Effective mass along ∇x from the ground state's density, in a hexagonal lattice with space group P6₃cm

In the infinite continuum, H = −∇² + (∇²√ρ)/√ρ has ground state √ρ, where

ρ = 1 − 0.15 C₁ + 0.35 C₂
C₁ = [cos x + cos y + cos(x − y)] sin 2z
C₂ = [sin(2x − y) − sin(x − 2y) − sin(x + y)] sin z

The coordinates are the phases of the reciprocal basis vectors, in which ∇² = ∂x² + ∂x∂y + ∂y² + 0.5∂z². For small k along ∇x the lowest band is φ|k|². Bound φ = m/m*, which is also a mean-field condensate's superfluid fraction at this density.

Bounds and percentage ranges are rounded outwards (lower limits down, upper ones up). Percentages come from the printed numbers.

For periodic u, the state √ρ exp(iκ(x + u)) has energy κ²J, where J = ⟨ρ|∇(x + u)|²⟩ is a mean over the cell. The best u is exact to order κ², so φ = min J. Subdividing the cell proves 0.09 ≤ ρ ≤ 1.91, so φ ≥ 0.09. By Cauchy–Schwarz, any conserved current also gives a lower bound. A uniform one gives φ ≥ 1/⟨1/ρ⟩ ≥ 0.83. At fixed x, ρ averages to 1, so no u(x) improves on φ ≤ 1.

Any u has a residual r = ∇·ρ∇(x + u), and correcting it would lower J by exactly ⟨r (−∇·ρ∇)⁻¹ r⟩. Replacing ρ there by its extremes puts the minimum between J − R/0.09 and J − R/1.91, where R = ⟨r (−∇²)⁻¹ r⟩. These 30 waves are needed, with −∇²f = tf:

wave | t | mean square
f₁ = sin x sin 2z | 3 | 1/4
f₂ = sin y sin 2z + sin(x − y) sin 2z | 3 | 1/2
f₃ = cos(2x − y) sin z − cos(x + y) sin z | 3.5 | 1/2
f₄ = sin x | 1 | 1/2
f₅ = sin y + sin(x − y) | 1 | 1
f₆ = cos y cos z − cos(x − y) cos z | 1.5 | 1/2
f₇ = sin(2x − y) + sin(x + y) | 3 | 1
f₈ = sin 2x | 4 | 1/2
f₉ = sin 2y + sin(2x − 2y) | 4 | 1
f₁₀ = cos 2y cos z − cos(2x − 2y) cos z | 4.5 | 1/2
f₁₁ = sin(2x − y) cos 2z + sin(x + y) cos 2z | 5 | 1/2
f₁₂ = cos y cos 3z − cos(x − y) cos 3z | 5.5 | 1/2
f₁₃ = cos(3x − y) cos z − cos(2x + y) cos z | 7.5 | 1/2
f₁₄ = cos(3x − 2y) cos z − cos(x + 2y) cos z | 7.5 | 1/2
f₁₅ = cos(2x − 3y) cos z − cos(x − 3y) cos z | 7.5 | 1/2
f₁₆ = cos 2y cos 3z − cos(2x − 2y) cos 3z | 8.5 | 1/2
f₁₇ = sin 3x | 9 | 1/2
f₁₈ = sin 3y + sin(3x − 3y) | 9 | 1
f₁₉ = sin x cos 4z | 9 | 1/4
f₂₀ = sin y cos 4z + sin(x − y) cos 4z | 9 | 1/2
f₂₁ = sin 3x cos 2z | 11 | 1/4
f₂₂ = sin 3y cos 2z + sin(3x − 3y) cos 2z | 11 | 1/2
f₂₃ = sin(2x − y) cos 4z + sin(x + y) cos 4z | 11 | 1/2
f₂₄ = cos(3x − y) cos 3z − cos(2x + y) cos 3z | 11.5 | 1/2
f₂₅ = cos(3x − 2y) cos 3z − cos(x + 2y) cos 3z | 11.5 | 1/2
f₂₆ = cos(2x − 3y) cos 3z − cos(x − 3y) cos 3z | 11.5 | 1/2
f₂₇ = sin(4x − 2y) + sin(2x + 2y) | 12 | 1
f₂₈ = sin 2x cos 4z | 12 | 1/4
f₂₉ = sin 2y cos 4z + sin(2x − 2y) cos 4z | 12 | 1/2
f₃₀ = sin(4x − 2y) cos 2z + sin(2x + 2y) cos 2z | 14 | 1/2

∇x·∇C₁ = −f₁ − 0.5 f₂ and ∇x·∇C₂ = 1.5 f₃. So u = 0 has r = 0.15 f₁ + 0.075 f₂ + 0.525 f₃ and R = 0.15²×(1/4)/3 + 0.075²×(1/2)/3 + 0.525²×(1/2)/3.5 ≈ 0.04219, giving 0.531 ≤ φ ≤ 0.978, which gains nothing from below. Next vary u in f₁, f₂ and f₃.

−∇·(C₁∇f₁) = (1/8) f₅ + (3/8) f₇ + (1/2) f₈ − (9/8) f₂₀ − (11/8) f₂₃ − (3/2) f₂₈
−∇·(C₂∇f₁) = −(1/8) f₆ − (1/2) f₁₀ + (5/8) f₁₂ − (7/8) f₁₃ + f₁₆ + (11/8) f₂₄
−∇·(C₁∇f₂) = (1/4) f₄ − (1/8) f₅ + (3/8) f₇ + (1/2) f₉ − (9/4) f₁₉ + (9/8) f₂₀ − (11/8) f₂₃ − (3/2) f₂₉
−∇·(C₂∇f₂) = −(1/8) f₆ − (1/2) f₁₀ + (5/8) f₁₂ − (7/8) f₁₄ + (7/8) f₁₅ + f₁₆ + (11/8) f₂₅ − (11/8) f₂₆
−∇·(C₁∇f₃) = −(1/4) f₆ − (5/8) f₁₀ + (3/4) f₁₂ + f₁₃ + f₁₄ + (9/8) f₁₆ − (3/2) f₂₄ − (3/2) f₂₅
−∇·(C₂∇f₃) = (3/8) f₇ − (5/8) f₁₁ − (9/4) f₁₇ − (9/8) f₁₈ + (11/4) f₂₁ + (11/8) f₂₂ + (3/2) f₂₇ − (7/4) f₃₀

With coefficients c₁, c₂ and c₃, J = 1 − 0.075 c₁ − 0.075 c₂ − 0.525 c₃ + 0.75 c₁² + 1.5 c₂² + 1.75 c₃². Near its minimum, u = 0.05 f₁ + 0.02 f₂ + 0.15 f₃ has J ≈ 0.9579 and
r = 0.015 f₂ + 0.00075 f₄ + 0.0005625 f₅ − 0.0025625 f₆ − 0.01575 f₇ + 0.00375 f₈ + 0.0015 f₉ − 0.0018125 f₁₀ + 0.0328125 f₁₁ + 0.0015625 f₁₂ + 0.0378125 f₁₃ + 0.028625 f₁₄ − 0.006125 f₁₅ + 0.0008125 f₁₆ + 0.118125 f₁₇ + 0.0590625 f₁₈ − 0.00675 f₁₉ − 0.0050625 f₂₀ − 0.144375 f₂₁ − 0.0721875 f₂₂ − 0.0144375 f₂₃ − 0.0578125 f₂₄ − 0.043375 f₂₅ + 0.009625 f₂₆ − 0.07875 f₂₇ − 0.01125 f₂₈ − 0.0045 f₂₉ + 0.091875 f₃₀.
Then R ≈ 0.003324 (its largest parts being 23% from f₁₇, 16% from f₂₇ and 14% from f₂₁), so 0.920 ≤ φ ≤ 0.957. The best u has the symmetry of ∇x·∇ρ, and all such waves up to a cutoff give:

symmetrized waves in u | J ≤ | φ ≥ | φ ≤ | width/(1 − φ) | time
11 with t ≤ 3.5 | 0.958 | 0.921 | 0.957 | 77% | 1 ms
26 with t ≤ 7 | 0.958 | 0.922 | 0.956 | 73% | 1 ms
62 with t ≤ 11.5 | 0.956 | 0.941 | 0.955 | 30% | 2 ms
139 with t ≤ 19.5 | 0.9540 | 0.9495 | 0.9538 | 9.2% | 2 ms
313 with t ≤ 33 | 0.95345 | 0.95263 | 0.95342 | 1.7% | 6 ms

So 1.04885 ≤ m*/m ≤ 1.04973. The table's percentages take 1 − φ as 0.04658. Second order in ρ − 1 gives 1 − 0.04219, which is provably too high, by 9.4% to 11% of 1 − φ. Along ∇z, φ lies in [0.9741, 0.9742], so that direction is lighter.

Changing the modulation gives:

ρ | second order | certified φ
1 − 0.075 C₁ + 0.175 C₂ | 0.9895 | [0.9892, 0.9893]
1 + 0.35 C₂ | 0.9606 | [0.9562, 0.9567]
1 − 0.15 C₁ | 0.9972 | [0.9971, 0.9972]